Bounds from concavity in the Hubbard model on a chain with four-rings and four sites per cell at n = 1

Spin-½ electrons move on an infinite one-dimensional lattice with sites A, B, C and D in each cell. Each cell's bonds, with the far end's cell offset in brackets, are of four types:
  α: A–C, B–C
  β: C–D
  γ: A–B(1)
  δ: C–C(1)
Coordination numbers are 2 for A and B, 5 for C, and 1 for D.

  H = −Σ_bonds t T_ij + Σ_sites (U/2) q_i²,

with T_ij = Σ_σ (c†_iσ c_jσ + h.c.) and q_i = n_i − 1. Here t = 1 and U = 6. There is n = 1 electron per site, and e is the ground-state energy per site. What do energy bounds at other values of U prove about w = ⟨∂H/∂U⟩ per site, in any ground state at U = 6?

Bounds on e and w are rounded outwards (lower ones down, upper ones up), and a tiny safety margin can shift even round values. Gaps come from the printed numbers.

Here w = 0.25⟨q_i² on A and B⟩ + 0.125⟨q_i² on C⟩ + 0.125⟨q_i² on D⟩, averaged over equivalent terms. The ground state at U = 6 is a trial state at any other U, so e(U) ≤ e(6) + (U − 6)w. A lower bound at a larger U therefore limits w from below, and one at a smaller U from above.

Lower bounds come from Anderson's argument. In a symmetry-averaged state equivalent terms have equal means, so one cell of H has the same mean as any cluster operator h with the same total coefficient for each type of term. That mean is at least the lowest level of h over all particle numbers, or the sum of these if several clusters share h. The equivalent sites are A ~ B. The coefficients are optimized on the sites A0 C0 B1 C1 (I) and A0 B0 C0 D0 (II), and then on A0 C0 A1 B1 C1 D1 B2 C2, there with T_ij and S_i·S_j allowed on further pairs (S_i the spin at i), in 7 s a point. Sites are named by position, so B1 is site B of cell 1. Upper bounds are from matrix-product states of bond dimension up to 56. The gap between the two is given relative to the energy that the upper bound gains over uncorrelated sites, filled at random so as to minimize just the on-site terms. These have energy 0.

At U = 6, with sites numbered from 1 as listed, the coefficients on four sites round to
  h on I = −1.65(T_12 + T_34)/2 − T_13 − T_24 + 6(q_1² + q_3²)/2 + 2.51(q_2² + q_4²)/2.
  h on II = −0.35(T_13 + T_23)/2 − T_34 + 0.49 q_3² + 3 q_4².
With 0, 1, 2, … electrons the lowest levels are about 8.51, 4.18, 0.84, −0.74, −1.917, −0.74, 0.84, 4.18, 8.51 on I; 3.49, 0.14, −0.965, −0.974, −0.974, −0.974, −0.965, 0.14, 3.49 on II. The proved minima give e ≥ [−1.9175 − 0.9736]/4 ≥ −0.7228.

At U = 12, the coefficients on four sites round to
  h on I = −1.69(T_12 + T_34)/2 − T_13 − T_24 + 12(q_1² + q_3²)/2 + 5.12(q_2² + q_4²)/2.
  h on II = −0.31(T_13 + T_23)/2 − T_34 + 0.88 q_3² + 6 q_4².
The levels are about 17.12, 9.92, 4.26, 1.01, −1.207, 1.01, 4.26, 9.92, 17.12 on I; 6.88, 0.69, −0.577, −0.585, −0.585, −0.585, −0.577, 0.69, 6.88 on II. The proved minima give e ≥ [−1.2066 − 0.5852]/4 ≥ −0.4480.

The table's other lower bounds, including all those on 8 sites, come from separate certificates that are not shown. Unless stated otherwise, what follows uses the better lower bound in each row.
U | lower bound, 4 sites | lower bound, 8 sites | upper bound | gap
0 | −1.5001 | −1.2882 | – | –
1.5 | −1.2051 | −0.9655 | – | –
3 | −0.9961 | −0.7376 | −0.7269 | 1.5%
4.5 | −0.8411 | −0.5819 | – | –
6 | −0.7228 | −0.4743 | −0.4596 | 3.2%
9 | −0.5567 | −0.3401 | – | –
12 | −0.4480 | −0.2624 | −0.2516 | 4.3%
18 | −0.3178 | −0.1781 | – | –
24 | −0.2445 | −0.1341 | – | –

The chords from U = 6 are:
  to 0: w ≤ (−0.4596 + 1.2882)/6 ≤ 0.139
  to 1.5: w ≤ (−0.4596 + 0.9655)/4.5 ≤ 0.113
  to 3: w ≤ (−0.4596 + 0.7376)/3 ≤ 0.093
  to 4.5: w ≤ (−0.4596 + 0.5819)/1.5 ≤ 0.082
  to 9: w ≥ (−0.3401 + 0.4596)/3 ≥ 0.039
  to 12: w ≥ (−0.2624 + 0.4596)/6 ≥ 0.032
  to 18: w ≥ (−0.1781 + 0.4596)/12 ≥ 0.023
  to 24: w ≥ (−0.1341 + 0.4596)/18 ≥ 0.018
So 0.039 ≤ w ≤ 0.082, from U = 9 and 4.5. The trial state has 0.060 (uncertified). With four sites the range is 0.011 to 0.166.

At U = 3 the best chords go to 4.5 and 1.5: w ≥ (−0.5819 + 0.7269)/1.5 ≥ 0.096 and w ≤ (−0.7269 + 0.9655)/1.5 ≤ 0.160, against 0.127 in the trial state.
At U = 12 the best chords go to 18 and 9: w ≥ (−0.1781 + 0.2516)/6 ≥ 0.012 and w ≤ (−0.2516 + 0.3401)/3 ≤ 0.030, against 0.020 in the trial state.
Thus w falls by at least 0.066 from U = 3 to 12. Concavity also fills in the table: e(7.5) is at least the average of −0.4743 and −0.3401, so at least −0.4072, and at most −0.4596 + 1.5 × (0.082) ≤ −0.3366.